Which of P, Q, G, T1 and T2 are needed: one C–C π bond and two C–H σ bonds of vinylcyclopropane with its H6–C1–C2–C3 dihedral at 130°

Vinylcyclopropane (C₅H₈, SMILES C=CC1CC1, with its heavy atoms numbered from the left), turned about its C1–C2 bond so that the dihedral H6–C1–C2–C3 is 130° (from 180°). Bond lengths in Å: C1–C2 1.32; C1–H6, C1–H7 1.08. We keep 6 electrons in 6 atom-centred combinations of RHF/6-31G orbitals, and freeze the other 32. They are 1 = sp(C1→H6), 2 = s(H6), 3 = sp(C1→H7), 4 = s(H7), 5 = p(C1), 6 = p(C2).

H = Σ h_pq E_pq + ½ Σ (pq|rs)(E_pq E_rs − δ_qr E_ps), where E_pq = a_p†a_q + b_p†b_q, and a and b annihilate up and down electrons. Our bounds are for this finite model, defined by these rounded integrals, with h_pq = h_qp, (pq|rs) = (qp|rs) = (rs|pq) and all others zero. Repulsion integrals under 5 were replaced by their mean field. All energies are in millihartree.
h11 = −2804, h22 = −2064, h33 = −2801, h44 = −2066, h55 = −2553, h66 = −1729, h12 = −398, h13 = −116, h14 = −70, h15 = 29, h16 = 49, h23 = −70, h24 = −45, h25 = 60, h26 = −19, h34 = −397, h35 = −31, h36 = −51, h45 = −62, h46 = 22, h56 = −100
(11|11) = 808, (11|22) = 496, (11|33) = 649, (11|44) = 374, (11|55) = 601, (11|66) = 317, (22|22) = 819, (22|33) = 374, (22|44) = 253, (22|55) = 374, (22|66) = 230, (33|33) = 806, (33|44) = 495, (33|55) = 600, (33|66) = 317, (44|44) = 818, (44|55) = 374, (44|66) = 230, (55|55) = 591, (55|66) = 329, (66|66) = 616
(12|12) = 13, (13|13) = 65, (14|14) = 7, (15|15) = 66, (23|23) = 7, (25|25) = 5, (34|34) = 13, (35|35) = 66, (45|45) = 5, (56|56) = 6
(11|13) = 23, (11|14) = 26, (11|15) = −8, (11|16) = 7, (11|23) = 7, (11|24) = −5, (11|34) = −23, (11|35) = 14, (11|56) = −19, (22|12) = 21, (22|13) = 18, (22|14) = 16, (22|15) = −16, (22|16) = 5, (22|23) = −25, (22|24) = −6, (22|25) = −9, (22|34) = −9, (22|56) = −6, (33|12) = −23, (33|13) = 23, (33|14) = 7, (33|15) = −14, (33|23) = 26, (33|24) = −5, (33|35) = 8, (33|36) = −8, (33|56) = −19, (44|12) = −9, (44|13) = 18, (44|14) = −25, (44|23) = 16, (44|24) = −6, (44|34) = 20, (44|35) = 16, (44|36) = −5, (44|45) = 10, (44|56) = −6, (55|12) = −12, (55|13) = 9, (55|14) = 14, (55|15) = −11, (55|23) = 14, (55|34) = −11, (55|35) = 11, (55|56) = −12, (66|12) = −6, (66|13) = −30, (66|14) = 8, (66|15) = −6, (66|23) = 8, (66|34) = −6, (66|35) = 7, (66|56) = −14
(12|13) = 5, (13|14) = −6, (13|23) = −6, (13|34) = 5, (15|16) = −6, (15|35) = 30, (15|36) = −5, (16|35) = −5, (35|36) = −6

We want the energy E of the lowest singlet to within 3. In which order should the standard conditions be added, and which make others redundant? The variational 2-RDM (two-electron reduced density matrix) lower bound, or bootstrap, is a semidefinite program. Its unknowns are the one- and two-body moments (expectation values), and it minimizes ⟨H⟩ under conditions that the true state meets. The moments that it finds, the minimizer, need not be those of any state. They can be taken real, and averaged over spin rotations. They obey the sum rules ⟨N⟩ = 6, ⟨E_pq N⟩ = 6⟨E_pq⟩ and ⟨S²⟩ = 0, with ⟨b_p†a_q S₊⟩ = 0 since S₊ = Σ a_p†b_p annihilates a singlet. The usual conditions are ⟨O†O⟩ ≥ 0 for every O that removes two electrons (the P condition), adds two (Q) or moves one (G), and each splits into a singlet and a triplet block by the spin of O. We start with P alone. We leave aside doublet T2, which is by far the largest block. At each step we try several further conditions, and keep the cheapest that meets the target, or else the cheapest that gains at least two thirds as much as the best.

For orbital 1, say, α1 = a1†a1, β1 = b1†b1, α1′ = 1 − α1, n1 = E11, q1 = n1 − 1, S1 is its spin, and s1 projects on single occupation. A configuration lists the number of electrons in each orbital. The upper bound comes from a trial state, here the lowest singlet eigenvector, at −9764.962. Its main configurations, with their weights rounded down, are 111111 23.7%, 201111 10.9%, 112011 10.8%, 111120 6.2%, 110211 6.0%, 021111 6.0%. Numbers are computed in floating point unless they are called proved. Proved bounds are rounded outwards. Unproved energies and gains can be off by 1 in their last digit, as we round them so that they add up. Working uses the printed numbers, an expectation value given without working uses the unrounded moments, and a 0 may be a small number rounded.

Step 1. P alone gives −11460.423, which leaves a gap of 1695.461. We show a few of the moments, rounded, in units of 10⁻³. We mostly pick ones that differ a lot from the trial state's, or that a test below depends on.
moment | meaning | trial state | minimizer
s4 | s(H7) singly occupied | 582 | 1621
q1q4 | excess electrons in sp(C1→H6) times excess electrons in s(H7) | 7 | 2306
S1·S2 | spin correlation of sp(C1→H6) and s(H6) | −434 | 4
S1·S4 | spin correlation of sp(C1→H6) and s(H7) | −10 | −633
S2·S3 | spin correlation of s(H6) and sp(C1→H7) | −10 | −625
E21 | an electron from sp(C1→H6) to s(H6) | 973 | 1445
E43 | an electron from sp(C1→H7) to s(H7) | 973 | 1443
Against the trial state, the minimizer changes the terms of H that move no electrons by −820.04. Among the others, it saves most on moving an electron from sp(C1→H6) to s(H6) (−508.64), then an electron from sp(C1→H7) to s(H7) (−507.55).

To find the numbered tests, we scan thousands of simple inequalities at the minimizer, and pick a few that it breaks, favouring short ones with a large estimated gain.

(1) An orbital that is empty or doubly occupied acts as a spin ½ (Anderson's pseudospin), which adding a pair flips. W = ¼[(n1 − 1)(n4 − 1) − (E14² + E41²)] is a product of the pseudospins of sp(C1→H6) and s(H7). It is ¼ or −¾ if neither is singly occupied, and otherwise 0. So W ≤ ¼(1 − s4).
⟨¼(1 − s4) − W⟩ = ⟨¼ − ¼ s4 − ¼ q1q4 + ½ E41²⟩ = 250 − ¼(1621) − ¼(2306) + ½(−16) ≈ −740, which is impossible. The trial state gives 100.

(2) This tests the amplitude for moving an electron from sp(C1→H6) to s(H6) with the Q operators u = a1†b2†, v = b1†a2† and w = a2†b2†.
⟨u†u⟩ = ⟨α1′β2′⟩ = ⟨1 − α1 − β2 + α1β2⟩ = 1000 − 667 − 815 + 3 = −479, which is already impossible
⟨v†v⟩ = ⟨β1′α2′⟩ = ⟨1 − β1 − α2 + β1α2⟩ = 1000 − 667 − 815 + 3 = −479, which is already impossible
⟨w†w⟩ = ⟨α2′β2′⟩ = ⟨1 − α2 − β2 + α2β2⟩ = 1000 − 815 − 815 + 9 = −621, which is already impossible
⟨u†v⟩ = ⟨−a1†b2†b1a2⟩ = 3
⟨u†w⟩ = ⟨−a2†a1 + a2†a1β2⟩ = −722 + 0 = −722
⟨v†w⟩ = ⟨b2†b1 − b2†b1α2⟩ = 722 − 0 = 722
For O = u − v + w, ⟨O†O⟩ = −479 + (−479) + (−621) − 2(3) + 2(−722) − 2(722) = −4473, which is impossible. The trial state gives 317.

Erdahl's T1 condition is ⟨O†O + OO†⟩ ≥ 0 for any sum O of products of three annihilators. The three-body terms cancel. T2 is like T1, but for products of a creator followed by two annihilators. Doublet or quartet limits O to that spin.
A condition's cost is its number of Lagrange multipliers: one for an equation or inequality, and r(r + 1)/2 for each spin block with r rows, which makes 2034 for P, Q and G. Its least eigenvalue is that of its matrix at the current minimizer, in the moments' units, with a row for each distinct product of operators. Its gain is the rise in the bound when we add it and solve again.
condition | cost | least eigenvalue | gain
singlet Q | 231 | −1974 | 1557.826
triplet Q | 120 | −500 | 954.985
singlet G | 666 | −5946 | 1674.710
triplet G | 666 | −2973 | 1606.890
doublet T1 | 2485 | −1986 | 1661.429
quartet T1 | 210 | −500 | 940.574
quartet T2 | 4095 | −2973 | 1658.799
We keep singlet Q, and the gap falls to 137.635.

Step 2.
moment | meaning | trial state | minimizer
q2q6 | excess electrons in s(H6) times excess electrons in p(C2) | −11 | −409
q3q6 | excess electrons in sp(C1→H7) times excess electrons in p(C2) | 10 | 408
E31 | an electron from sp(C1→H6) to sp(C1→H7) | −5 | 40
E31q6 | an electron from sp(C1→H6) to sp(C1→H7), times excess electrons in p(C2) | 4 | 606
E61E36 | electrons from sp(C1→H6) to p(C2) and from p(C2) to sp(C1→H7) | 10 | −554

(3) This tests the amplitude for moving an electron from sp(C1→H6) to sp(C1→H7) with the G operators u = a1†a6, v = a3†a6 and w = a4†a6.
⟨u†u⟩ = ⟨α1′α6⟩ = ⟨α6 − α1α6⟩ = 486 − 375 = 111
⟨v†v⟩ = ⟨α3′α6⟩ = ⟨α6 − α3α6⟩ = 486 − 380 = 106
⟨w†w⟩ = ⟨α4′α6⟩ = ⟨α6 − α4α6⟩ = 486 − 107 = 379
⟨u†v⟩ = ⟨−a3†a1α6⟩ = −200
⟨u†w⟩ = ⟨−a4†a1α6⟩ = −95
⟨v†w⟩ = ⟨−a4†a3α6⟩ = −201
For O = 2u + 2v + w, ⟨O†O⟩ = 4(111) + 4(106) + 379 + 8(−200) + 4(−95) + 4(−201) = −1537, which is impossible. The trial state gives 1051.

(4) This tests the amplitude for moving an electron from sp(C1→H6) to sp(C1→H7) with the T2 operators u = b1†a6b6 and v = b3†a6b6, writing (u,v) for ⟨u†v + vu†⟩.
(u,u) = ⟨β1′α6β6 + β1α6′β6′⟩ = ⟨β1 − β1α6 − β1β6 + α6β6⟩ = 557 − 364 − 375 + 96 = −86, which is already impossible
(v,v) = ⟨β3′α6β6 + β3α6′β6′⟩ = ⟨β3 − β3α6 − β3β6 + α6β6⟩ = 556 − 366 − 380 + 96 = −94, which is already impossible
(u,v) = ⟨b3†b1 − b3†b1α6 − b3†b1β6⟩ = 20 − 123 − 200 = −303
For O = u + v, (O,O) = −86 + (−94) + 2(−303) = −786, which is impossible. The trial state gives 288.

condition | cost | least eigenvalue | gain
triplet Q | 120 | −235 | 44.310
singlet G | 666 | −693 | 123.345
triplet G | 666 | −144 | 50.101
doublet T1 | 2485 | −364 | 124.052
quartet T1 | 210 | −247 | 69.368
quartet T2 | 4095 | −379 | 128.341
We keep singlet G, and the gap falls to 14.290.

Step 3. The unit is now 10⁻⁴.
moment | meaning | trial state | minimizer
S1·S3 | spin correlation of sp(C1→H6) and sp(C1→H7) | 94 | 358
S2·S4 | spin correlation of s(H6) and s(H7) | 94 | 354
S3·S4 | spin correlation of sp(C1→H7) and s(H7) | −4342 | −4562
E21² | a pair from sp(C1→H6) to s(H6) | 3988 | 3741
E42E13 | electrons from s(H6) to s(H7) and from sp(C1→H7) to sp(C1→H6) | −4756 | −4248

(5) This tests the amplitude for moving two electrons from s(H6) and sp(C1→H7) to sp(C1→H6) and s(H7) with the T1 operators u = a1a2b3, v = a1b1a4 and w = a1b2a3.
(u,u) = ⟨α1α2β3 + α1′α2′β3′⟩ = ⟨1 − α1 − α2 − β3 + α1α2 + α1β3 + α2β3⟩ = −15, which is already impossible
(v,v) = ⟨α1β1α4 + α1′β1′α4′⟩ = ⟨1 − α1 − β1 − α4 + α1β1 + α1α4 + β1α4⟩ = 1990
(w,w) = ⟨α1β2α3 + α1′β2′α3′⟩ = ⟨1 − α1 − β2 − α3 + α1β2 + α1α3 + β2α3⟩ = 3260
(u,v) = ⟨−a4†b1†b3a2⟩ = −230
(u,w) = ⟨−a2†b3†b2a3⟩ = −214
(v,w) = ⟨a4†b1†b2a3⟩ = 2584
For O = 6u + 4v − 3w, (O,O) = 36(−15) + 16(1990) + 9(3260) + 48(−230) − 36(−214) − 24(2584) = −4712, which is impossible. The trial state gives 2320.

(6) This tests the amplitude for moving two electrons from sp(C1→H7) and p(C1) to s(H7) and p(C2) with the T2 operators u = b3†a3a4 and v = b6†a3a5.
(u,u) = ⟨α3β3′α4 + α3′β3α4′⟩ = ⟨β3 − α3β3 + α3α4 − β3α4⟩ = 5553 − 2532 + 5 − 3046 = −20, which is already impossible
(v,v) = ⟨α3α5β6′ + α3′α5′β6⟩ = ⟨β6 + α3α5 − α3β6 − α5β6⟩ = 4688 + 3064 − 2813 − 3489 = 1450
(u,v) = ⟨−a4†b6†b3a5⟩ = 288
For O = 7u − v, (O,O) = 49(−20) + 1450 − 14(288) = −3562, which is impossible. The trial state gives 1289.

condition | cost | least eigenvalue | gain
triplet Q | 120 | −15 | 0.425
triplet G | 666 | −405 | 8.939
doublet T1 | 2485 | −222 | 12.222
quartet T1 | 210 | −24 | 0.784
quartet T2 | 4095 | −360 | 12.230
The last addition has cut the gain of triplet Q from 44.310 to 0.425. We keep doublet T1, and the gap falls to 2.068.

That meets the target. Have later blocks made earlier ones redundant? We try without each, as long as one of P, Q and G stays whole to keep the moments bounded.
without | cost saved | gap
singlet Q | 231 | 3.231
singlet G | 666 | 13.583
doublet T1 | 2485 | 14.290
The target needs each of these.

T2′ extends T2 by letting each of its two squares add its own single annihilators, on any of the same orbitals, to O.
We are left with singlet P, triplet P, singlet Q, singlet G and doublet T1, which cost 3733 and leave 2.068. For comparison, P, Q and G leave 5.303, and all nine blocks leave 0.564. Adding all of T2′ to those, at a cost of 30201, would leave 0.047.

For the conditions that we kept, the Lagrange multipliers write H as a constant plus terms with nonnegative expectation values (a sum-of-squares certificate, too long to print). Rounding them and the trial state, checking in exact arithmetic and rounding the result outwards proves −9767.030 ≤ E ≤ −9764.961.
Evaluating the certificate in the trial state shows where the remaining gap is, rounded so as to add up: 0.119 in singlet P, 0.092 in singlet Q, 0.167 in singlet G and 1.690 in doublet T1. The other condition has under 0.001.